Sturmian bounds for He₃H₂⁷⁺ as a piece of the body-centred cubic lattice

Nuclei 1–5, of charges 2, 2, 1, 2, 1, are fixed at (0,0,1), (0,0,3), (1,1,0), (1,1,2) and (1,1,4), in units of 1.5/√3. An electron in ℝ³, at distances r₁, …, r₅ from them, has H = −½Δ − 2/r₁ − 2/r₂ − 1/r₃ − 2/r₄ − 1/r₅ in atomic units. We enclose its ground energy E.

Bounds are rounded outwards (lower ones down, upper ones up), and the ratios Mv/v up for E's lower bound and down for its upper one. Gaps and percentages of −E come from the printed bounds.

The point group C₂v makes the sites within {1,2} and {3,5} equivalent. The table gives the distances Rᵢⱼ, the potential of the other charges Zⱼ, and ⟨H⟩ (rounded up) in each nucleus's own 1s orbital. Distances, overlaps and matrices are shown rounded, but used unrounded.
site | to 1 | to 2 | to 3 | to 4 | to 5 | Σ Zⱼ/Rᵢⱼ | 1s energy
1 | 0 | 1.73 | 1.5 | 1.5 | 2.87 | 3.50 | −5.47
3 | 1.5 | 2.87 | 0 | 1.73 | 3.46 | 3.47 | −3.69
4 | 1.5 | 1.5 | 1.73 | 0 | 1.73 | 3.82 | −5.78
Site 4 gives E ≤ −5.78, and merging all 8 units of charge gives E ≥ −32.

In the inner product of −½Δ + k²/2, k/rᵢ = Σₙ Pᵢₙ/n, where Pᵢₙ projects on the n² Sturmians of shell n about site i (hydrogen orbitals, all with exponent k). So H ≥ −k²/2 exactly when K = Σ ZᵢPᵢₙ/n is at most k (Birman–Schwinger). Past shell N, replacing 1/n by 1/(N+1) raises K and gives a lower bound on E, while replacing it by 0 gives an upper bound. As Σₙ Pᵢₙ = 1, either leaves a finite matrix.

For N = 1, K ≤ 4 + ½Σ ZᵢPᵢ₁, and that sum's nonzero eigenvalues are those of Mᵢⱼ = S(Rᵢⱼ)Zⱼ, with the overlap S(R) = (1+kR)e^(−kR). For a positive v, the top one lies between the least and greatest (Mv)ᵢ/vᵢ (Collatz–Wielandt). At k = 5.1, S(1.5) = 0.0041, S(1.73) = 0.0014 and the rest are under 0.0005. With v = 1 the greatest ratio is 2.020. So K ≤ 4 + 2.020/2 ≤ 5.1, and E ≥ −13.005.
For the upper bound, K ≥ Σ ZᵢPᵢ₁. At k = 2.4, S(1.5) = 0.126, S(1.73) = 0.081, S(2.87) = 0.0080 and S(3.46) = 0.0023. Here are M, with its columns summed over equivalent sites, and a v:
M | 1,2 | 3,5 | 4 | v | Mv/v
1 | 2.161 | 0.134 | 0.251 | 1 | 2.412
3 | 0.267 | 1.002 | 0.161 | 0 | –
4 | 0.503 | 0.161 | 2 | 1 | 2.502
So K reaches 2.412 ≥ 2.4, and E ≤ −2.88.

More shells, with k tuned, give these bounds in interval arithmetic. Only functions invariant under C₂v are needed, as the ground state is positive.
N | functions | tail 8/(N+1) | lower | upper | gap/(−E) | time
1 | 3 | 4 | −12.6 | −3.0 | 154% | 20 ms
2 | 11 | 8/3 | −8.20 | −4.08 | 66% | 10 ms
3 | 27 | 2 | −6.82 | −5.16 | 27% | 10 ms
4 | 53 | 8/5 | −6.47 | −5.78 | 11% | 20 ms
6 | 146 | 8/7 | −6.31 | −6.13 | 2.9% | 40 ms
8 | 310 | 8/9 | −6.270 | −6.195 | 1.2% | 60 ms
12 | 931 | 8/13 | −6.251 | −6.226 | 0.40% | 0.7 s
15 | 1732 | 1/2 | −6.247 | −6.233 | 0.22% | 3.0 s
From N = 8 to 15 the gap falls like N^−2.7. The upper bound passes site 4's −5.78 by N = 6. An uncertified Ritz calculation in 278 Gaussians gives −6.241.

A cut only misprices the weight beyond it. Here, uncertified, are the N = 15 trial state's weights ⟨Pᵢₙ⟩ in percent, the Gaussians' ⟨1/rᵢ⟩ = −∂E/∂Zᵢ, and the same derivative of the N = 2 lower bound.
site | n=1 | 2 | 3 | 4 | 5 | 6 | n>6 | ⟨1/rᵢ⟩ | at N=2
1 | 18.5 | 19.6 | 26.3 | 21.6 | 6.3 | 2.3 | 5.4 | 1.02 | 2.00
3 | 0.7 | 4.9 | 18.4 | 31.1 | 22.9 | 9.1 | 12.9 | 0.556 | 1.26
4 | 40.6 | 26.2 | 18.4 | 8.4 | 2.1 | 1.6 | 2.7 | 1.43 | 2.36
So ⟨−½Δ⟩ ≈ −6.241 + 4×1.02 + 2×0.556 + 2×1.43 ≈ 1.8. Cutting only some sites from 8 shells to 2 drops the lower bound from −6.270 to −6.994 for {1,2} (12% of −E), −6.812 for {3,5} (8.7%) and −6.419 for {4} (2.4%).

Taking one nucleus away, with the others fixed, releases its repulsion less the rise in E:
removed | N | new E | repulsion lost | net energy released
1 | 10 | [−4.782, −4.746] | [7.005, 7.006] | [5.504, 5.555]
3 | 10 | [−5.725, −5.692] | [3.473, 3.474] | [2.918, 2.966]
4 | 13 | [−4.417, −4.392] | [7.642, 7.643] | [5.787, 5.827]
Losing nucleus 4 provably releases most among these.